Barta and Temple with polynomials for a Coulomb potential in a box

(a) A particle in the interval 0 < x < 1, with ψ = 0 on the boundary, has H = −d²/dx² + V with V = −1/x (ħ²/2m = 1). E₀ is its lowest energy. Enclose E₀.
(b) As in (a), with V = −4/x.

Bounds are rounded outwards (lower ones down, upper ones up), the second level without V is rounded down, and energy variances are rounded up. Gaps and percentages come from the rounded numbers as printed.

(a) Writing ψ = xf(x) makes f a radial function in 3 dimensions, with ∇²f = f″ + 2f′/x and weight x².

If f > 0 inside, Barta's inequality gives E₀ ≥ inf U, where U = Hf/f.

For f = (1 − x)(1 − 2x/9) = 1 − 11x/9 + 2x²/9, Hf = 13/(9x) − 1/9 − 2x/9, and
  x(1 − x)(9 − 2x)(U − 6) = 13 − 55x + 64x² − 12x³ = (x − 1/2)²(52 − 12x) ≥ 0
so E₀ ≥ 6.

For f = (1 − x)(1 + 2x/5 − 3x²/5) = 1 − 3x/5 − x² + 3x³/5, Hf = 1/(5x) + 33/5 − 31x/5 − 3x²/5, and
  x(1 + x)(5 − 3x)(U − 85/12) = 1 − 17x/12 − 67x²/6 + 85x³/4 = (x − 2/5)²(29/6 + 85x/4) + (x − 19/40)² + 1/960 ≥ 0
so E₀ ≥ 85/12 > 7.0833.

Without V the second level of this sector is 4π² > 39. As for hydrogen, −(1/10)∇² − 1/x ≥ −(1/2)²/(1/10) = −5/2, which leaves 9/10 of the kinetic energy. So H's second level is E₁ ≥ 351/10 − 5/2 > 32 = ρ. If E₁ ≥ ρ, then (H − E₀)(H − ρ) ≥ 0, so a state of mean energy η < ρ and variance σ² gives Temple's bounds η − σ²/(ρ − η) ≤ E₀ ≤ η.

For f = 1 − x/2 − 5x²/4 + 3x³/4, (H − 7)f = 1 − 17x/4 + 8x² − 21x³/4. Averaging over the normalized measure, ⟨xⁿ⟩ = 3/(n + 3). Then
  ‖f‖² = ⟨1 − x − 9x²/4 + 11x³/4 + 13x⁴/16 − 15x⁵/8 + 9x⁶/16⟩ = 1 − 3/4 − 27/20 + 11/8 + 39/112 − 45/64 + 3/16 = 241/2240
  (f, (H − 7)f) = ⟨1 − 19x/4 + 71x²/8 − 51x³/16 − 169x⁴/16 + 201x⁵/16 − 63x⁶/16⟩ = 1 − 57/16 + 213/40 − 51/32 − 507/112 + 603/128 − 21/16 = 181/4480
  ‖(H − 7)f‖² = ⟨1 − 17x/2 + 545x²/16 − 157x³/2 + 869x⁴/8 − 84x⁵ + 441x⁶/16⟩ = 1 − 51/8 + 327/16 − 157/4 + 2607/56 − 63/2 + 147/16 = 3/56
so η = 7 + (181/4480)/(241/2240) = 3555/482 and σ² = (3/56)/(241/2240) − (181/482)² < 0.357. Thus E₀ ≥ 3555/482 − 0.357/(32 − 3555/482) > 7.3610.

So 7.3610 ≤ E₀ ≤ 7.3756, a gap of 0.15% of the kinetic energy (9.93). Numerically (uncertified) E₀ ≈ 7.37399. On the same scale the lower bounds 6.0000, 7.0833 and 7.3610 miss it by 14%, 2.9% and 0.13%, and the upper by 0.016%.

(b) For f = (1 − x)(1 − x + 2x²/5) = 1 − 2x + 7x²/5 − 2x³/5, Hf = −2/5 − 4x/5 + 8x²/5, and
  (1 − x)(5 − 5x + 2x²)(U + 7/5) = 5 − 18x + 89x²/5 − 14x³/5 = (x − 3/5)²(281/50 − 14x/5) + (441/50)(x − 61/105)² ≥ 0
so E₀ ≥ −7/5 = −1.4.

As for hydrogen, −(1/3)∇² − 4/x ≥ −2²/(1/3) = −12, which leaves 2/3 of the kinetic energy. So H's second level is E₁ ≥ 26 − 12 = 14 = ρ.

For f = 1 − 15x/8 + 9x²/8 − x³/4, (H + 1)f = −1/(4x) + 7/4 − 27x/8 + 17x²/8 − x³/4. Averaging over the normalized measure, ⟨xⁿ⟩ = 3/(n + 3). Then
  ‖f‖² = ⟨1 − 15x/4 + 369x²/64 − 151x³/32 + 141x⁴/64 − 9x⁵/16 + x⁶/16⟩ = 1 − 45/16 + 1107/320 − 151/64 + 423/448 − 27/128 + 1/48 = 559/13440
  (f, (H + 1)f) = ⟨−1/(4x) + 71/32 − 111x/16 + 671x²/64 − 271x³/32 + 237x⁴/64 − 13x⁵/16 + x⁶/16⟩ = −3/8 + 71/32 − 333/64 + 2013/320 − 271/64 + 711/448 − 39/128 + 1/48 = 1/13440
  ‖(H + 1)f‖² = ⟨1/(16x²) − 7/(8x) + 19/4 − 103x/8 + 1213x²/64 − 487x³/32 + 397x⁴/64 − 17x⁵/16 + x⁶/16⟩ = 3/16 − 21/16 + 19/4 − 309/32 + 3639/320 − 487/64 + 1191/448 − 51/128 + 1/48 = 163/13440
so η = −1 + (1/13440)/(559/13440) = −558/559 and σ² = (163/13440)/(559/13440) − (1/559)² < 0.292. Thus E₀ ≥ −558/559 − 0.292/(14 + 558/559) > −1.0177.

So −1.0177 ≤ E₀ ≤ −0.9982, a gap of 0.17% of the kinetic energy (11.3). Numerically (uncertified) E₀ ≈ −1.00000. On the same scale the lower bounds −1.4000 and −1.0177 miss it by 3.5% and 0.16%, and the upper by 0.016%.